Forces and potentials from energy bounds for ¹A₁, ³A₁ and ³B₂ in two electrons on charges 1/2, 3/2, 1/2, 1/2 and 1/2 (centred square, R = 2.5 bohr)

Two electrons move in the continuum around fixed point charges: X(2), X(3), X(4) and X(5) go round a square, at a distance R from X(1) at its centre, where R = 2.5. In atomic units Ĥ = h₁ + h₂ + 1/r₁₂, with h = −∇²/2 − (1/2)/r_X(1) − (3/2)/r_X(2) − (1/2)/r_X(3) − (1/2)/r_X(4) − (1/2)/r_X(5). Energies omit the Coulomb energy among the centres, 3·(1/4)/2.5 + (3/4)/2.5 + 2·(1/4)/3.536 + 2·(3/4)/3.536 + (1/4)/5 + (3/4)/5 ≈ 1.366. The point group is C2v, with X(1) at (0, 0, −0.71), X(2) at (0, 0, 1.79), X(3) at (0, 2.50, −0.71) and X(4) at (0, 0, −3.21) and the others placed by symmetry. In each of the sectors ¹A₁ (totally symmetric), ³A₁ and ³B₂ (transforming like y), the levels are E₀ ≤ E₁ ≤ …, with each multiplet counted once. What does an enclosure of E₀ prove about the exact state?

Bounds are rounded outwards (lower ones and ρ down, upper ones up), and the factor 2λ + 2c − s is rounded up. Relative widths come from the printed numbers.

Certified lower bounds on the levels of h include −1.7223 (1a₁), −1.1400 (2a₁), −0.9247 (1b₂), −0.7537 (3a₁), −0.7146 (4a₁), −0.6459 (2b₂) and −0.4790 (3b₂). Their sums bound the levels of Ĥ, as the repulsion is positive. Bazley's projection, 1/r₁₂ ≥ (Q r₁₂ Q)⁻¹ with Q spanned by the pairs of 34 orbitals, restores part of it:

sector | some low configurations without repulsion | Bazley's E₀ ≥ | Bazley's E₁ ≥
¹A₁ | (1a₁)² −3.4446, 1a₁ 2a₁ −2.8623, 1a₁ 3a₁ −2.4760 | −2.7414 | −2.4581
³A₁ | 1a₁ 2a₁ −2.8623, 1a₁ 3a₁ −2.4760, 1a₁ 4a₁ −2.4369 | −2.5385 | −2.2204
³B₂ | 1a₁ 1b₂ −2.6470, 1a₁ 2b₂ −2.3682, 1a₁ 3b₂ −2.2013 | −2.3392 | −2.0785

A normalized ψ of K correlated Gaussians has λ = ⟨Ĥ⟩ and r = (Ĥ − λ)ψ. Even with half its kinetic energy, h is certified to stay above −3.3. So with T the electrons' kinetic energy and any s > 0, Ĥ + c ≥ (T + s)/2 for c = 6.6 + s/2. Given ρ ≤ E₁ and μ ≥ ⟨r|(Ĥ + c)⁻¹|r⟩, the weighted Temple inequality bounds λ − E₀ by ε = μ(ρ + c)/(ρ − λ). Where Bazley's bound on E₀ is closer, ε is the distance to that. The part χ of ψ orthogonal to the exact state lies above ρ and has ⟨χ|Ĥ − E₀|χ⟩ ≤ ε, so ‖χ‖² ≤ b = ε/(ρ − λ) and ⟨χ|T|χ⟩ ≤ τ = 2ε + (2λ + 2c − s)b. By hydrogen's inequality ⟨χ|1/r|χ⟩ ≤ ‖χ‖‖∇χ‖, its 1/r₁₂ is at most √(bτ), and its Σ1/r over both electrons twice that. For an operator A ≥ 0, √⟨A⟩ obeys the triangle inequality, so the exact mean lies between the two values (√⟨ψ|A|ψ⟩ ± √⟨χ|A|χ⟩)², once the larger is divided by 1 − b. Each step is rounded outwards, with μ covering the rounding of λ, and each ± has one more unit in its last digit for the rounding of the root before it.

¹A₁ has ρ = −2.459, s = 2 and c = 7.6. Some smaller bases give:

K | λ | μ | ε | b | τ | √(T in ψ) ± √τ | exact T
64 | −2.71072 | 0.000158 | 0.00323 | 0.0129 | 0.107 | 1.181 ± 0.329 | [0.7, 2.4]
128 | −2.710786 | 1.64×10⁻⁵ | 0.000335 | 0.00134 | 0.0111 | 1.181 ± 0.107 | [1.15, 1.67]

At K = 256 (130 s), λ = −2.7107923 and μ = 1.90×10⁻⁶. Rounding up, ε = 0.0000388, b = 0.0000388/0.2517923 = 0.000155, τ = 2·0.0000388 + 7.78·0.000155 = 0.00129 and √(bτ) = 0.000448.

A | mean in ψ | its root ± √(bound in χ) | exact mean | relative width
T | 1.39522 | 1.1812 ± 0.0361 | [1.31, 1.49] | 13%
1/r₁₂ | 0.55070 | 0.7421 ± 0.0213 | [0.519, 0.583] | 12%
Σ1/r_X(1) | 1.00262 | 1.0013 ± 0.0301 | [0.94, 1.07] | 13%
Σ1/r_X(2) | 2.18201 | 1.4772 ± 0.0301 | [2.09, 2.28] | 8.7%
Σ1/r_X(3) | 0.64033 | 0.8002 ± 0.0301 | [0.593, 0.690] | 15%
Σ1/r_X(4) | 0.48412 | 0.6958 ± 0.0301 | [0.443, 0.528] | 18%

³A₁ has ρ = −2.221, s = 2 and c = 7.6. Some smaller bases give:

K | λ | μ | ε | b | τ | √(T in ψ) ± √τ | exact T
32 | −2.5335 | 0.00133 | 0.0050 | 0.0160 | 0.141 | 1.215 ± 0.377 | [0.7, 2.6]
64 | −2.53406 | 0.000174 | 0.00299 | 0.00956 | 0.0838 | 1.215 ± 0.291 | [0.8, 2.3]
128 | −2.534128 | 1.99×10⁻⁵ | 0.000342 | 0.00110 | 0.00964 | 1.2146 ± 0.0983 | [1.24, 1.73]

At K = 256 (130 s), λ = −2.5341356 and μ = 2.42×10⁻⁶. Rounding up, ε = 0.0000416, b = 0.0000416/0.3131356 = 0.000133, τ = 2·0.0000416 + 8.14·0.000133 = 0.00117 and √(bτ) = 0.000395.

A | mean in ψ | its root ± √(bound in χ) | exact mean | relative width
T | 1.47526 | 1.2146 ± 0.0344 | [1.39, 1.57] | 12%
1/r₁₂ | 0.30163 | 0.5492 ± 0.0200 | [0.280, 0.325] | 15%
Σ1/r_X(1) | 1.07909 | 1.0388 ± 0.0283 | [1.02, 1.14] | 11%
Σ1/r_X(2) | 1.83247 | 1.3537 ± 0.0283 | [1.75, 1.92] | 9.3%
Σ1/r_X(3) | 0.68621 | 0.8284 ± 0.0283 | [0.640, 0.735] | 14%
Σ1/r_X(4) | 0.67313 | 0.8204 ± 0.0283 | [0.627, 0.721] | 14%

³B₂ has ρ = −2.079, s = 2 and c = 7.6. Some smaller bases give:

K | λ | μ | ε | b | τ | √(T in ψ) ± √τ | exact T
32 | −2.3325 | 0.000732 | 0.0067 | 0.0265 | 0.240 | 1.188 ± 0.491 | [0.4, 2.9]
64 | −2.33283 | 0.000111 | 0.00242 | 0.00954 | 0.0864 | 1.188 ± 0.295 | [0.7, 2.3]
128 | −2.332882 | 1.83×10⁻⁵ | 0.000398 | 0.00157 | 0.0143 | 1.188 ± 0.121 | [1.13, 1.72]

At K = 256 (130 s), λ = −2.3328886 and μ = 3.13×10⁻⁶. Rounding up, ε = 0.0000681, b = 0.0000681/0.2538886 = 0.000269, τ = 2·0.0000681 + 8.54·0.000269 = 0.00244 and √(bτ) = 0.000811.

A | mean in ψ | its root ± √(bound in χ) | exact mean | relative width
T | 1.41188 | 1.1882 ± 0.0495 | [1.29, 1.54] | 18%
1/r₁₂ | 0.28653 | 0.5353 ± 0.0286 | [0.256, 0.319] | 22%
Σ1/r_X(1) | 0.81288 | 0.9016 ± 0.0404 | [0.74, 0.89] | 18%
Σ1/r_X(2) | 1.74814 | 1.3222 ± 0.0404 | [1.64, 1.86] | 13%
Σ1/r_X(3) | 0.75925 | 0.8713 ± 0.0404 | [0.69, 0.84] | 20%
Σ1/r_X(4) | 0.48680 | 0.6977 ± 0.0404 | [0.43, 0.55] | 25%

The total energy E is E₀ ∈ [λ − ε, λ] plus the centres' own [1.3656, 1.3657]. The virial theorem gives the force on a uniform stretch, −R dE/dR = E + ⟨T⟩:

state | E | E + ⟨T⟩ | dE/dR | the frame tends to
¹A₁ | [−1.3453, −1.3450] | [−0.0353, 0.1450] | [−0.058, 0.015] | undecided
³A₁ | [−1.1686, −1.1684] | [0.2214, 0.4016] | [−0.161, −0.088] | expand
³B₂ | [−0.9674, −0.9671] | [0.3226, 0.5729] | [−0.23, −0.12] | expand

The exact means are ordered (with overlapping ones in braces) as follows.
T: {³B₂, ¹A₁, ³A₁}
1/r₁₂: {³B₂, ³A₁} < ¹A₁
Σ1/r_X(1): ³B₂ < {¹A₁, ³A₁}
Σ1/r_X(2): {³B₂, ³A₁} < ¹A₁
Σ1/r_X(3): {¹A₁, ³A₁, ³B₂}
Σ1/r_X(4): {³B₂, ¹A₁} < ³A₁